Second-order bounds on the dipole moment μ_y of HSeF

HSeF lies in the yz plane, with z pointing from Se to F and H on the +y side. It has Se–H = 1.48 Å, Se–F = 1.78 Å and ∠HSeF = 95°. Ĥ is the Coulomb Hamiltonian of 14 electrons (30 more are frozen) in 9 orbitals: 12a′² 13a′² 14a′² 5a″² 15a′² 16a′² 6a″² of Hartree–Fock (RHF) in cc-pVDZ, and the 2 virtual combinations closest to the STO-3G space. Its rounded integrals define a finite-basis problem, not the continuum one. Energies are in Eh, with totals counted from E(RHF) = −2499.794 Eh. The Fock levels are 12a′ −1.560 (91% on F), 13a′ −0.932 (73% on Se), 14a′ −0.659 (75% on F), 5a″ −0.647 (93% on F), 15a′ −0.622 (73% on F), 16a′ −0.502 (59% on Se), 6a″ −0.371 (93% on Se), 17a′ 0.184 (73% on Se) and 18a′ 0.316. Percentages are uncertified weights of orbitals on atoms and, below, of vectors in excitations i → a of the RHF determinant (only the largest are listed).

ψ is the lowest of 302 ¹A′ states (in Cs), and A is the dipole moment μ_y, Σqy over all charges q, about the centre of nuclear charge (in D). Operators are projected on these states. Enclose ⟨A⟩ in ψ with a width quadratic in the error of the trial states φ: the normalized Møller–Plesset wavefunctions through a given order. A sharp floor under the second level may be used. Bounds are rounded outwards. Widths are taken from the printed bounds; other table entries, intermediate steps and diagnostics use unrounded values.

As exceptions, shares of the width and ratios quoted in the text come from the printed numbers. The bound s on the sine of φ's angle to ψ is rounded up.

The one-electron matrix of A has the rounded eigenvalues −7.29, −2.33, −1.37, 0.05, 0.15, 0.16, 0.17, 1.69, 3.11, and the frozen electrons add 4.82. Filling the unrounded ones from either end with 7 pairs gives A₋ = −16.1 ≤ A ≤ A₊ = 12.8. The second ¹A′ level (52% 16a′ → 17a′), rounded down, is β = 0.268. A verified Cholesky factorization of Ĥ − β plus a rank-one term proves that only ψ lies below it (this step needs the whole matrix, and is not timed below). Let E and a be the means in φ, r = (Ĥ − E)φ, σ = ‖r‖ and f = (A − a)φ. By Temple and Eckart, the sine of φ's angle to ψ is at most s = σ/√(σ² + (β − E)²).

For x ⊥ φ, subtracting [Ĥ, |x⟩⟨φ| − |φ⟩⟨x|] from A leaves ⟨A⟩ unchanged since ψ is an eigenstate (the hypervirial theorem). In φ, the mean becomes a′ = a − 2⟨r, x⟩ and the spread ρ = ‖f − Kx‖, where K is Ĥ − E projected off φ. Splitting ψ along and across φ then puts ⟨A⟩ between a′ ∓ 2sρ + s²(A∓ − a′ ∓ 2σ‖x‖), and solving Kx ≈ f removes the term linear in s.

Order 3 has E = −0.0444 and σ = 0.01617, so s = 0.01617/√(0.01617² + 0.3124²) < 0.0518. It has a = 0.6954, ‖f‖ = 4.618 and ⟨r, f⟩ = 0.00557. On f, K has mean 0.62751 and root mean square 0.63523, so the best multiple is x = (0.62751/0.63523²) f = 1.56 f, with ρ = 4.618×√(1 − (0.62751/0.63523)²) ≈ 0.718. With x minimizing ρ among m vectors f, Kf, …:
m | ms | ρ | ‖x‖ | a′ | 2sρ | lower | upper
0 | – | 4.62 | 0 | 0.6954 | 0.478 | 0.1 | 1.3
1 | 0.9 | 0.718 | 7.18 | 0.6781 | 0.0743 | 0.55 | 0.79
2 | 4 | 0.397 | 7.40 | 0.6735 | 0.0411 | 0.58 | 0.75
4 | 7 | 0.179 | 7.53 | 0.6711 | 0.0185 | 0.60 | 0.73
8 | 11 | 0.0263 | 7.58 | 0.6706 | 0.00272 | 0.622 | 0.707
16 | 16 | 0.000889 | 7.59 | 0.6709 | 9.20×10⁻⁵ | 0.625 | 0.705
32 | 22 | 1.26×10⁻⁷ | 7.59 | 0.6709 | 1.31×10⁻⁸ | 0.625 | 0.705

At m = 8 the bounds are 0.6706 − 0.00272 − 0.00267×(16.77 + 0.25) and 0.6706 + 0.00272 + 0.00267×(12.13 + 0.25). The two terms in ρ are then 6.4% of the width, against 80% at m = 0. The last x is 72% 16a′ → 18a′, 10% 16a′ → 17a′ and 7.7% 14a′ → 18a′, and its largest contributions to a′ − a are −0.021 (16a′ → 18a′), 0.0057 (14a′ → 17a′) and −0.0052 (16a′² → 18a′²).

Diagonalization gives 0.67087, from which these errors are counted. Each row uses the first m within 15% of its best width, and the last column divides its width by 0.143, the distance from RHF's 0.814 to the uncertified true 0.671 (A₋ or A₊ marks a bound no better than that):
φ | dimension | σ | s | error of a | of the last a′ | width at m = 0 | m used | lower | upper | relative width
RHF | 1 | 0.238 | 0.665 | 0.14 | 0.0025 | 27 | 2 | −10 | 9 | 130
order 1 | 76 | 0.0805 | 0.255 | 0.13 | −0.0023 | 6.8 | 4 | −0.7 | 1.7 | 17
order 2 | 302 | 0.0343 | 0.110 | 0.059 | −0.00017 | 2.4 | 8 | 0.45 | 0.83 | 2.7
order 3 | 302 | 0.0162 | 0.0518 | 0.025 | 6.5×10⁻⁵ | 1.2 | 8 | 0.622 | 0.707 | 0.59
order 4 | 302 | 0.00825 | 0.0264 | 0.0085 | 4.2×10⁻⁵ | 0.52 | 8 | 0.657 | 0.681 | 0.17
order 6 | 302 | 0.00283 | 0.00905 | 0.00053 | 5.0×10⁻⁶ | 0.18 | 16 | 0.6694 | 0.6719 | 0.017
order 8 | 302 | 0.00134 | 0.00428 | −0.00013 | 7.7×10⁻⁷ | 0.080 | 16 | 0.67056 | 0.67111 | 0.0038

From order 1 to order 8, s falls 60-fold, the plain width 85-fold and the corrected one 4400-fold. The RHF value, 0.814496, is first excluded by order 3, and order 8 proves that correlation in this space lowers ⟨A⟩ by 0.14338 to 0.14394 D. ⟨A⟩ is positive, as order 2 is the first to prove. Of the uncertified shift, −0.143, changes of occupation (chiefly 14a′ −0.011, 15a′ −0.029, 16a′ −0.027, 17a′ +0.045 and 18a′ +0.033) supply −0.080. The other −0.063 is off-diagonal, A_pq times the density matrix, with its largest terms from 16a′–18a′ (2×3.07×(−0.0216) ≈ −0.13), 13a′–16a′ (2×2.73×0.00647 ≈ 0.035) and 14a′–17a′ (2×0.632×0.0262 ≈ 0.033).

Changing Se–F from 1.78 Å, with new orbitals, order 8 gives:
Se–F | RHF | range | s | m | ρ | a′ | lower | upper
1.50 Å | 0.62 | [−16.2, 13] | 0.00052 | 16 | 0.00020 | 0.5124508 | 0.5124461 | 0.5124544
2.10 Å | 0.93 | [−16.1, 12.7] | 0.032 | 16 | 0.0037 | 0.723 | 0.705 | 0.736
2.40 Å | 0.99 | [−16.1, 12.6] | 0.12 | 8 | 0.044 | 0.70 | 0.45 | 0.88
2.80 Å | 1.04 | [−16.1, 12.6] | 0.37 | 2 | 0.37 | 0.6 | −2.0 | 2.6

So ⟨A⟩ rises at each step up to 2.10 Å.